Weighted clusters for the spin-1/2 XXZ model in a field on a five-coordinated tetragonal net, J = (1, 1, 1), Δ = 0.5, h = 1.2

Spins 1/2 sit on an infinite five-coordinated tetragonal net. Its 3D cell has four sites (A1 to A4), and A3(0,1,1) is A3 shifted by (0,1,1) cells. Each cell's ten bonds form three symmetry classes:
class 1, J₁ = 1: A1–A3(0,1,1), A1–A4(0,1,−1), A2–A3, A2–A4 (making chains)
class 2, J₂ = 1: A1–A2(−1,0,0), A3–A4(−1,1,0) (making dimers)
class 3, J₃ = 1: A1–A2, A1–A2(0,0,−1), A3–A4(−1,0,0), A3–A4(−1,0,−1) (making chains)
H = Σ J (SˣᵢSˣⱼ + SʸᵢSʸⱼ + Δ SᶻᵢSᶻⱼ) − h Σ Sᶻᵢ counts each bond once, with Δ = 0.5, h = 1.2 and ħ = 1. Bound the ground-state energy per site, e.

Bounds are rounded outwards (lower ones down, upper ones up). Gaps and percentages come from the printed numbers.

Let t₁, t₂, t₃ be the means of ⟨SˣSˣ + SʸSʸ⟩ over each class, z₁, z₂, z₃ those of ⟨SᶻSᶻ⟩ over each class and m that of ⟨Sᶻ⟩ over the sites. Then e = t₁ + 0.5 t₂ + t₃ + 0.5 z₁ + 0.25 z₂ + 0.5 z₃ − 1.2 m. Let each bond take the field 0.24 |J| from each end. One bond splits by its total Sᶻ, with levels −0.625, 0.375, −0.115, 0.365. Term by term, e ≥ −(5/2) × 0.625 = −1.5625.

Any state bounds e from above. These repeat a unit along the given cell vectors, perhaps with commuting or disjoint gates on top, so that interval arithmetic can evaluate them on the infinite lattice.
optimized unit | repeated by | e ≤
16 unentangled spins | (2,0,−1) (0,2,1) (0,0,1) | −0.5923
16 spins with 40 commuting gates exp(−iθSᶻSᶻ), one a bond, in local axes | (2,0,−1) (0,2,1) (0,0,1) | −0.6473
one 16-site cluster | (2,0,−1) (0,2,1) (0,0,1) | −0.6232
one 16-site cluster joined by four 4-site gates | (2,0,−1) (0,2,1) (0,0,1) | −0.6421

For Anderson's cluster bound, spread one cell's total couplings, 4 for t₁, 2 for t₂, 4 for t₃, 2 for z₁, 1 for z₂, 2 for z₃ and −4.8 for m, over the matching terms in a cluster, to make an operator W. Averaged over its symmetry copies, ⟨W⟩ = 4e in the ground state, so e ≥ λ/4 for its lowest eigenvalue λ. The weights can be tuned, and other terms added with weights that cancel over equivalent places, since neither changes that average. These are six of 50 clusters tried with tuned weights, each the best trade-off of bound and simplicity in its size range, except V, picked as a weaker contrast:
I, a pentagon with one of its 15 neighbours: A1, A2, A3, A4(−1,0,0), A2(−1,0,0), A4(−1,1,0)
II, a class-2 bond with four of its eight neighbours and two further sites: A1, A2(−1,0,0), A2, A1(−1,0,1), A4(−1,0,0), A3(0,1,1), A3, A4(−1,1,0)
III, A1 with its five neighbours and four further sites: A1, A2(0,0,−1), A2, A4(0,1,−1), A3(0,1,1), A2(−1,0,0), A4(−1,1,0), A3, A4(−1,0,0), A1(−1,0,1)
IV, a class-2 bond with its eight neighbours and two further sites: A1, A2(−1,0,0), A1(−1,0,0), A2(0,0,−1), A2, A1(−1,0,1), A4(−1,0,0), A3(0,1,1), A3, A4(−1,1,0), A3(−1,0,0), A4(0,1,−1)
V, a hexagon with four of its 18 neighbours and two further sites: A1, A2, A1(1,0,0), A2(1,0,−1), A1(1,0,−1), A2(0,0,−1), A3(1,0,−1), A4(0,1,−1), A4(0,0,−1), A3(1,1,0), A3(1,0,0), A4(0,1,0)
VI, a class-2 bond with its eight neighbours and four further sites: A1, A2(−1,0,0), A1(−1,0,0), A2(0,0,−1), A2, A1(−1,0,1), A4(−1,0,0), A3(0,1,1), A3, A4(−1,1,0), A3(−1,0,0), A4(0,1,−1), A3(0,0,−1), A4(−1,1,−1)

The table has certified lower bounds on e, with the number of free weights in brackets. The gap is from a row's best bound to the best trial state's energy, relative to that energy's magnitude, 0.6473.
cluster | sites | bonds by class | equal weights | tuned weights | added pair terms | added three-site terms | gap | seconds
I | 6 | 2+2+2 | −0.9800 | −0.8755 (11) | −0.8327 (21) | −0.8124 (57) | 26% | 0.3
II | 8 | 4+2+4 | −0.8049 | −0.7988 (1) | none free | none free | 23% | 0.3
III | 10 | 5+2+5 | −0.8719 | −0.7614 (27) | −0.7326 (55) | −0.7277 (227) | 12% | 28
IV | 12 | 6+2+6 | −0.9131 | −0.7494 (15) | −0.7235 (29) | −0.7200 (89) | 11% | 30
V | 12 | 4+4+8 | −0.8990 | −0.7785 (6) | −0.7784 (8) | −0.7773 (12) | 20% | 3
VI | 14 | 8+3+6 | −0.8956 | −0.7481 (20) | −0.7201 (42) | not run | 11% | 39
On IV, tuned weights close 62% of the gap from −0.9131, added pair terms 9.7% and added three-site terms 1.3%. The 10 sites of III beat the 12 of V by 0.0496.

Number the sites of V from 1 to 12. Each row's terms share its weight evenly.
for | terms | equal weight | mean in a ground state of that W | tuned weight
t₁ | 1–8, 4–7, 5–10, 6–9 | 4 | −0.406 | 4
t₂ | 2–3, 11–12 | 1 | −0.090 | 0.11
t₂ | 5–6, 7–8 | 1 | −0.115 | 1.89
t₃ | 1–2, 3–4, 9–11, 10–12 | 2 | −0.238 | 0.4
t₃ | 1–6, 4–5, 7–9, 8–10 | 2 | −0.056 | 3.6
z₁ | 1–8, 4–7, 5–10, 6–9 | 2 | −0.174 | 2
z₂ | 2–3, 11–12 | 0.5 | 0.125 | −0.02
z₂ | 5–6, 7–8 | 0.5 | −0.008 | 1.02
z₃ | 1–2, 3–4, 9–11, 10–12 | 1 | −0.068 | 0.52
z₃ | 1–6, 4–5, 7–9, 8–10 | 1 | −0.020 | 1.48
m | 1, 4, 9, 10 | −1.6 | −0.018 | −1.96
m | 2, 3, 11, 12 | −1.6 | 0.370 | −0.15
m | 5, 6, 7, 8 | −1.6 | 0.148 | −2.69
Equal weights let m be −0.018 on site 1 but 0.370 on the equivalent site 2. Tuning gives these two terms the weights −0.49 and −0.038, and both means become 0.127 in a mixture of the tuned W's lowest states. For total Sᶻ = 0, 1, 2, 3, 4, W's lowest levels are −3.1009, −3.1138, −3.1140, −3.1133, −2.9319, and no other sector goes below the least of them. With these rounded weights, interval Cholesky factorization proves W ≥ −3.1141, so e ≥ −0.7786. The table's −0.7785 comes from a separate certificate, with the weights tuned to seven decimals.

The best lower bound is the table's entry for IV with added three-site terms, whose certificate isn't printed. So −0.7200 ≤ e ≤ −0.6473, which is 0.0550 to 0.1277 below the unentangled state's −0.5923. Diagonalizing 16 sites with periods (1,1,0) (1,−1,−1) (0,0,2) gives an uncertified −0.6196, which the upper bound rules out for the infinite lattice.
uncertified mean | optimum of cluster IV | best trial state | difference × coefficient in e
t₁ | −0.1870 | −0.1629 | 0.0241
t₂ | −0.2225 | −0.2450 | −0.0113
t₃ | −0.1865 | −0.1629 | 0.0236
z₁ | −0.0354 | −0.0050 | 0.0152
z₂ | −0.0433 | −0.0156 | 0.0069
z₃ | −0.0347 | −0.0050 | 0.0149
m | 0.1579 | 0.1585 | −0.0007
The last column adds up to 0.0727, which is cluster IV's gap.

Retuning cluster IV, without added terms, at other values of h gives these bounds, beside some of its uncertified means:
h | e ≥ | m
0.45 | −0.6781 | 0.04
0.7 | −0.6947 | 0.08
0.95 | −0.7179 | 0.11
1.45 | −0.7865 | 0.17
1.7 | −0.8332 | 0.20
2.2 | −0.9485 | 0.27
Used as a trial state at another h, the original ground state has energy e + (−m)(h − 1.2), which can't be below that row's bound. Since e ≤ −0.6473, h = 2.2 gives m ≤ (−0.9485 + 0.6473)/(−1) ≤ 0.302 and h = 0.45 gives m ≥ (−0.6781 + 0.6473)/0.75 ≥ −0.042.